An exciton in a square quantum well in a magnetic field

An electron and a hole with m_h/m_e = 3 lie between hard walls at z = 0 and 0.25. With p their relative momentum in the plane and r their distance, H = ½(p + A)² − 0.375∂²/∂z_e² − 0.125∂²/∂z_h² − 1/r, and A = 0.25(−y, x), in effective atomic units. In the continuum, enclose E, the lowest level with L_z = 0 that is even about the midplane, measured from 8π² + 0.25.

Bounds are rounded outwards (lower ones down, upper ones up), with the costs Δ rounded down, and θ and the lowest K up. Percentages come from the printed bounds, and the one after “at most” is rounded up.

With ρ the distance in the plane, 1/r ≤ 1/ρ, and dropping the diamagnetic term gives the two-dimensional level n = 1/2, E ≥ −2 − 0.25, the last term being B(L_z − 1)/2.

Subband n is sin(nπz/0.25). The next six pairs of electron and hole subbands of even parity, (1, 3), (2, 2), (1, 5), (2, 4), (3, 1) and (3, 3), cost 2, 3, 6, 6, 6 and 8 times 8π² more than the lowest, or at least Δ = 157, 236, 473, 473, 473 and 631. Hydrogen's ground state and the diamagnetic inequality give ⟨1/r⟩ ≤ √(2⟨K⟩) for the whole kinetic energy K. The ratio of that bound to K's excess over the threshold falls as K grows. So in the higher subbands it is greatest at their lowest K, about 238, where it's √476/157 ≤ θ = 0.14. So 0.86Δ is left after the attraction. Let V(ρ) be the elements of 1/r from the lowest subband, with V₁ the diagonal one. Keeping that subband alone, the planar well of depth V₁ bounds E from above. Completing a square with each higher subband's remaining cost gives the deeper well W = V₁ + ΣV²/(0.86Δ), which bounds it from below. The table shows three of the V. Its W sums five, unrounded, and charges the rest of the variance to the sixth Δ.
ρ | 1/ρ | V₁ | V to (1, 3) | V to (2, 2) | V to (1, 5) | variance of 1/r | W | 0.93/ρ + 0.17 + 0.03125ρ²
0.01 | 100 | 32.1 | −6.7 | 13 | −0.14 | 650 | 34.1 | 93.2
0.02 | 50.0 | 24.1 | −4.2 | 7.9 | −0.13 | 180 | 24.7 | 46.7
0.03 | 33.3 | 19.7 | −2.9 | 5.4 | −0.12 | 69 | 19.9 | 31.2
0.05 | 20.0 | 14.5 | −1.6 | 2.9 | −0.099 | 17 | 14.6 | 18.8
0.09 | 11.1 | 9.51 | −0.63 | 1.1 | −0.061 | 2.2 | 9.52 | 10.5
0.2 | 5.00 | 4.78 | −0.11 | 0.19 | −0.016 | 0.062 | 4.79 | 4.82
0.3 | 3.33 | 3.26 | −0.038 | 0.065 | −0.0062 | 0.0073 | 3.26 | 3.27
0.5 | 2.00 | 1.98 | −0.0090 | 0.015 | −0.0016 | 4.1e-4 | 1.98 | 2.04
0.9 | 1.11 | 1.11 | −0.0016 | 0.0027 | −2.9e-4 | 1.3e-5 | 1.11 | 1.23
1 | 1.00 | 0.998 | −0.0012 | 0.0020 | −2.1e-4 | 6.9e-6 | 0.998 | 1.13
The last column is proved to exceed W, so E ≥ −0.25 − 0.17 − 0.93²/(2·0.5²) ≥ −2.15. The mean squared separation along z is 0.0625·(1/6 − 1/π²) ≈ 0.00408, so far out V₁ ≈ 1/ρ − 0.00204/ρ³.

Fine staircases put V₁'s level between −1.77769 and −1.77459, so E ≤ −1.77459. All the V² add up to the variance of 1/r in the lowest subband, so W's sum can stop after a few terms, with the remainder charged to the next Δ:
terms | next Δ | lower | gap/binding | seconds
0 | 157 | −1.79238 | 1.0% | 0.6
1 | 236 | −1.78782 | 0.75% | 0.6
2 | 473 | −1.78467 | 0.57% | 0.6
3 | 473 | −1.78467 | 0.57% | 0.6
5 | 631 | −1.78402 | 0.53% | 0.6
So one subband misses at most 0.54% of the binding energy, which is taken at the upper bound. The staircases' own error is 33% of the last gap.

The one-subband state has ⟨ρ⟩ ≈ 0.597 and ⟨V₁⟩ ≈ 2.82, and ⟨V²⟩/Δ is 0.15/157 ≈ 9.6e-4 for (1, 3), 0.54/236 ≈ 0.0023 for (2, 2), 4.0e-4/473 ≈ 8.5e-7 for (1, 5), 0.053/473 ≈ 1.1e-4 for (2, 4) and 0.15/473 ≈ 3.2e-4 for (3, 1) (uncertified).

Scaling the width, with each E measured from its own subband:
width | θ | lower | upper | gap/binding
0.075 | 0.042 | −2.04878 | −2.04638 | 0.12%
0.15 | 0.083 | −1.91621 | −1.91126 | 0.26%
0.2 | 0.12 | −1.84528 | −1.83821 | 0.38%
0.25 | 0.14 | −1.78402 | −1.77459 | 0.53%
0.3 | 0.17 | −1.7305 | −1.7182 | 0.72%